Choosing moments to bound the energy of a seven-site cluster with nine bonds in the Hubbard model

The seven sites have one orbital each, and the nine bonds are 1–2–3, 4–5–6–7, 1–3, 1–4, 1–7 and 4–7. The Hamiltonian is H = −t Σ hᵢⱼ + U Σ nᵢ↑nᵢ↓, where hᵢⱼ = Σσ (c†ᵢσ cⱼσ + h.c.) hops along a bond. Here t = 1 and U = 8, so energies are in units of t.

E₀ is the lowest energy of this finite lattice model with seven electrons. Which of 10 families of constraints raise a lower bound on it most cheaply?

Bounds are rounded outwards (lower ones down, upper ones up). Unless stated otherwise, gaps and percentages come from the printed numbers.

The one-electron levels are −2.776, −1.589, −0.276, 0, 1, 1.641 and 2, so seven free electrons leave an open shell, with one in the orbital at 0, at a total of −9.28. With the interaction, the best determinant found gives E₀ ≤ −1.727, and a Lanczos vector of spin 1/2 over 1225 determinants gives E₀ ≤ −2.336. Their difference, 0.609, serves as the correlation energy.

A ground state chosen with total Sᶻ = ½ makes the matrix ⟨A†B⟩ positive semidefinite for A, B in any list of operators, and has ⟨A†(Σnᵢ − 7)⟩ = ⟨A†(Sᶻ − ½)⟩ = 0, so the least ⟨H⟩ under these conditions is a lower bound. The first list has 1, cᵢσ, nᵢ, nᵢ↑nᵢ↓, cᵢ↑cᵢ↓, the spins Sᵢ and their adjoints. Averaging over the four permutations of the sites that preserve H leaves 133 unknown moments, and the bound is −8.849. No state has the optimal moments found. They make site 1 empty, single and double with probabilities p₀ = 0.000, p₁ = 1.000 and p₂ = 0.000, for which Cauchy–Schwarz limits √(⟨h₁₂⟩² + ⟨h₁₃⟩² + ⟨h₁₄⟩² + ⟨h₁₇⟩²) to √(8p₁)(√p₀ + √p₂) = 0.00, yet they have √(0.636² + 0.636² + 1.066² + 1.066²) = 1.76.

At site 4 the equations of motion are
  [c₄↑, H] = −c₁↑ − c₅↑ − c₇↑ + 8n₄↓c₄↑,
  [n₄↓c₄↑, H] = 8n₄↓c₄↑ − (n₄↓c₁↑ − S⁻₄c₁↓ + c†₁↓c₄↑c₄↓) − (n₄↓c₅↑ − S⁻₄c₅↓ + c†₅↓c₄↑c₄↓) − (n₄↓c₇↑ − S⁻₄c₇↓ + c†₇↓c₄↑c₄↓).
They suggest some of these 10 candidates, each taken together with adjoints, spin-rotated images and i ↔ j:
- Hubbard operators: nᵢ↓cᵢ↑ on the 7 sites
- bond hops: c†ᵢσ cⱼσ′ on the 9 bonds
- spin-dressed electrons: Sᶻᵢcⱼ↑ + S⁻ᵢcⱼ↓ on the 9 bonds
- pair-dressed holes: c†ⱼ↓cᵢ↑cᵢ↓ on the 9 bonds
- spin twists: Sᵢ×Sⱼ on the 9 bonds
- spin-dressed Hubbard operators: Sᶻᵢ(nⱼ↓ − ½)cⱼ↑ + S⁻ᵢ(nⱼ↑ − ½)cⱼ↓ on the 9 bonds
- distant hops: c†ᵢσ cₖσ′ on the 8 pairs i, k two bonds apart
- distant pairs: cᵢσ cₖσ′ on the 8 pairs i, k two bonds apart
- two-site density matrices: ρ ⪰ 0 on the 9 bonds
- three-site density matrices: ρ ⪰ 0 on the 12 connected triples

Each round tries every candidate left. The table gives the share of the remaining gap that it closes, and in brackets the moments that it adds. Of those that close at least 2% and a third of the round's largest share, the best per added moment is kept. A row ends when its family is kept. We stop after six rounds. Figures for sets whose bounds aren't printed use unrounded values.

candidate | round 1 | round 2 | round 3 | round 4 | round 5 | round 6
Hubbard operators | 83% (54) | 64% (24)
bond hops | 83% (293) | 63% (275) | 15% (275) | 7% (221) | 6% (221) | 9% (273)
spin-dressed electrons | <0.1% (212) | 21% (182) | 66% (242)
pair-dressed holes | 54% (172) | 9% (154) | 10% (220) | 7% (338) | 9% (456) | 5% (456)
spin twists | 0% (45) | 14% (45) | 0.4% (45) | 13% (37) | 18% (29)
spin-dressed Hubbard operators | <0.1% (238) | 6% (208) | 44% (242) | 43% (324)
distant hops | 11% (213) | 19% (213) | 1% (201) | 10% (167) | 3% (167) | 1% (221)
distant pairs | 11% (99) | 15% (99) | 0.4% (87) | 9% (87) | 3% (87) | 0% (87)
two-site density matrices | 57% (30)
three-site density matrices | 88% (900) | 71% (870) | 49% (852) | 38% (708) | 42% (586) | 31% (570)

round | added | moments | largest block | seconds for the kept set | E₀ ≥ | gap/correlation energy
1 | two-site density matrices | 163 | 11 | 0.1 | −5.128 | 458%
2 | Hubbard operators | 187 | 11 | 0.1 | −3.349 | 166%
3 | spin-dressed electrons | 429 | 17 | 0.3 | −2.681 | 57%
4 | spin-dressed Hubbard operators | 753 | 26 | 0.8 | −2.534 | 33%
5 | spin twists | 782 | 26 | 0.8 | −2.498 | 27%
6 | three-site density matrices | 1352 | 26 | 3.2 | −2.448 | 18%

The spin-dressed electrons work together with the two-site density matrices: they raise the bound by under 0.001 in round 1, but by 0.589 in round 2. Once the Hubbard operators are in, the gain from three-site density matrices falls from 1.984 to 0.491. Leaving one family out of the final set multiplies its gap by 1.00 (two-site density matrices), 4.3 (Hubbard operators), 2.4 (spin-dressed electrons), 1.84 (spin-dressed Hubbard operators), 1.03 (spin twists) and 1.45 (three-site density matrices).

Here are some uncertified moments of the optima found, beside the symmetry-averaged trial state's. Some spin correlations are left out.

moment | round 1 | round 2 | round 6 | trial state
⟨n₁⟩ | 1.000 | 0.999 | 0.996 | 1.017
⟨n₂⟩ | 1.000 | 1.000 | 0.999 | 0.990
⟨n₄⟩ | 1.000 | 1.002 | 1.001 | 1.000
⟨n₅⟩ | 1.000 | 0.998 | 1.002 | 1.001
⟨n₁↑n₁↓⟩ | 0.056 | 0.060 | 0.052 | 0.044
⟨n₂↑n₂↓⟩ | 0.048 | 0.034 | 0.030 | 0.029
⟨n₄↑n₄↓⟩ | 0.051 | 0.053 | 0.045 | 0.042
⟨n₅↑n₅↓⟩ | 0.050 | 0.036 | 0.036 | 0.032
⟨h₁₂⟩ | 0.778 | 0.571 | 0.459 | 0.245
⟨h₁₄⟩ | 0.838 | 0.681 | 0.482 | 0.362
⟨h₂₃⟩ | 0.749 | 0.639 | 0.506 | 0.895
⟨h₄₅⟩ | 1.088 | 0.683 | 0.649 | 0.651
⟨h₄₇⟩ | 0.803 | 0.599 | 0.407 | 0.464
⟨S₁·S₂⟩ | – | – | −0.200 | −0.001
⟨S₁·S₄⟩ | – | – | −0.223 | −0.118
⟨S₂·S₃⟩ | – | – | −0.266 | −0.687
⟨S₄·S₅⟩ | – | – | −0.461 | −0.503

The mean occupations per one-electron orbital, each rounded on its own, are:

level | round 1 | round 2 | round 6 | trial state
−2.776 | 1.968 | 1.785 | 1.629 | 1.584
−1.589 | 1.885 | 1.567 | 1.482 | 1.472
−0.276 | 1.294 | 1.181 | 1.058 | 1.078
0.000 | 1.091 | 1.058 | 1.095 | 1.105
1.000 | 0.625 | 0.680 | 0.746 | 0.543
1.641 | 0.133 | 0.423 | 0.562 | 0.785
2.000 | 0.003 | 0.306 | 0.429 | 0.434

With the multipliers checked in interval arithmetic, the families kept give −2.448 ≤ E₀ ≤ −2.336. For other values of U, here is the bracket with the first list and Hubbard operators, and the share of it that one more family closes.

U | −8 | −2 | 1 | 2 | 4 | 16
E₀ ≤ | −28.385 | −13.144 | −7.657 | −6.254 | −4.188 | −1.241
E₀ ≥ | −29.719 | −13.571 | −7.788 | −6.694 | −5.194 | −1.944
bond hops | 7% | 23% | 37% | 32% | 21% | 17%
spin-dressed electrons | 16% | 28% | 70% | 71% | 67% | 75%
pair-dressed holes | 28% | 36% | 28% | 17% | 10% | 4%
spin twists | 0% | 0% | 0% | 0% | 0% | 0%
spin-dressed Hubbard operators | 5% | 7% | 13% | 14% | 18% | 66%
distant hops | 0% | 0% | 0% | 0% | 0% | 0%
distant pairs | 0% | 0% | 0% | 0% | 0% | 0%
two-site density matrices | 26% | 24% | 27% | 19% | 10% | 8%
three-site density matrices | 68% | 64% | 70% | 69% | 56% | 55%